Random pinning in a harmonic triangular superlattice: the zero-point energy

Atoms of mass 1 (A) and 1/4 (B) on the infinite triangular superlattice (a triangular lattice with A on one of its three sublattices and B on the others) have one displacement x each. An A site (1/3 of all) has 6 AB bonds, and a B site has 3 AB bonds and 3 BB bonds. A bond costs ½K(x_i − x_j)², with K = 1 (AB) and 1 (BB), and each B site has a tether ½x². Independently, with probability 1/4, each tether has its stiffness multiplied by 16.
Bound the quantum ground-state energy per atom, e, with ħ = 1.

Bounds and ranges, including those in percent, are rounded outwards (lower ends down, upper ends up). Gaps and other percentages come from the printed bounds.

Let ξ = 1 or 16 be the factor on a tether's stiffness, so that ξ_k = ⟨ξᵏ⟩ = 19/4, 259/4, 4099/4, 65539/4. With D the force-constant matrix in mass-weighted coordinates, e = ½ tr √D per atom. This is 2.126446 to 2.126447 if every ξ = 1, and 3.524518 to 3.524519 if every ξ = 16. It is jointly concave in the ξ's and, as a trace norm, jointly convex in their square roots. By Jensen's inequality, the uniform crystal with ξ = 19/4 gives e ≤ 2.570, and that with ξ = 49/16 = ⟨√ξ⟩² gives e ≥ 2.383. Raising one ξ lowers D^(−1/2), and with it the slope of e in any other, so e is also concave in the probability. Two pure domains thus give e ≥ 3/4 × 2.126446 + 1/4 × 3.524518 ≥ 2.475.

At most μ₀ = 1 mode per atom can have ω > 0. The moments μ_k = tr Dᵏ per atom are sums over closed walks on the atoms. Staying has the weight 6/m on A and (6 + ξ)/m on B, and stepping along a bond −K/m. Using one tether j times brings a factor ξ_j:
μ₁ = 18 + (8/3)ξ₁ = 92/3
μ₂ = 444 + 128ξ₁ + (32/3)ξ₂ = 5228/3
μ₃ = 12120 + 5088ξ₁ + 768ξ₂ + (128/3)ξ₃ = 389216/3
μ₄ = 348336 + 189184ξ₁ + 39424ξ₂ + 1024ξ₁² + 4096ξ₃ + (512/3)ξ₄ = 32449424/3

Now 2e sums ω over the modes, and μ_k sums ω²ᵏ. By Hölder's inequality, e ≤ ½√(μ₀μ₁) ≤ 2.7689 and e ≥ ½√(μ₁³/μ₂) ≥ 2.0340. Polynomials that are nonnegative for ω ≥ 0 and have no odd power beyond ω, summed over the modes, do better:
(ω − 4)²(ω − 9)²(ω² + 26ω + 205) = ω⁶ − 230ω⁴ + 26365ω² − 158184ω + 265680 ≥ 0, so 316368e ≤ 265680μ₀ + 26365μ₁ − 230μ₂ + μ₃, or e ≤ 2.5387.
ω(ω − 5)²(ω − 9)²(241ω³ + 6748ω² + 66901ω + 246960) = 241ω⁸ − 53117ω⁶ + 4204351ω⁴ − 175695075ω² + 500094000ω ≥ 0, so 1000188000e ≥ 175695075μ₁ − 4204351μ₂ + 53117μ₃ − 241μ₄, or e ≥ 2.3453.

Such polynomials with n double roots need the moments up to μ_2n, and the best roots are Gauss nodes. The moments are exact, from an expansion in the fluctuations of ξ with the listed number of terms.
n | μ_2n/μ_(2n−1) | terms | e ≥ | e ≤ | gap/upper bound | seconds from n − 1 to n
2 | 83.4 | 54 | 2.352 | 2.538 | 7.3% | 0.003
3 | 88.6 | 174 | 2.419 | 2.486 | 2.7% | 0.004
4 | 89.5 | 513 | 2.4562 | 2.4810 | 1.0% | 0.006
5 | 89.8 | 1458 | 2.4743 | 2.4794 | 0.21% | 0.01
6 | 90.1 | 4104 | 2.4759 | 2.4792 | 0.13% | 0.03
8 | 90.5 | 30576 | 2.47768 | 2.47868 | 0.040% | 0.3
10 | 90.9 | 219724 | 2.478518 | 2.478646 | 0.0052% | 2
12 | 91.4 | 1541584 | 2.478596 | 2.478637 | 0.0017% | 19
In all, 2.478596 ≤ e ≤ 2.478637.

The random mixture lies 0.106% to 0.108% above two pure domains. At other probabilities, with n = 11:
probability | μ₁ | μ₂ | e ≥ | e ≤ | excess over domains
0.1 | 74/3 | 3140/3 | 2.267435 | 2.267602 | 0.052% to 0.060%
0.5 | 122/3 | 8708/3 | 2.828803 | 2.828827 | 0.117% to 0.119%
0.75 | 152/3 | 12188/3 | 3.177371 | 3.177377 | 0.074% to 0.075%
0.9 | 170/3 | 14276/3 | 3.385818 | 3.385820 | 0.032% to 0.033%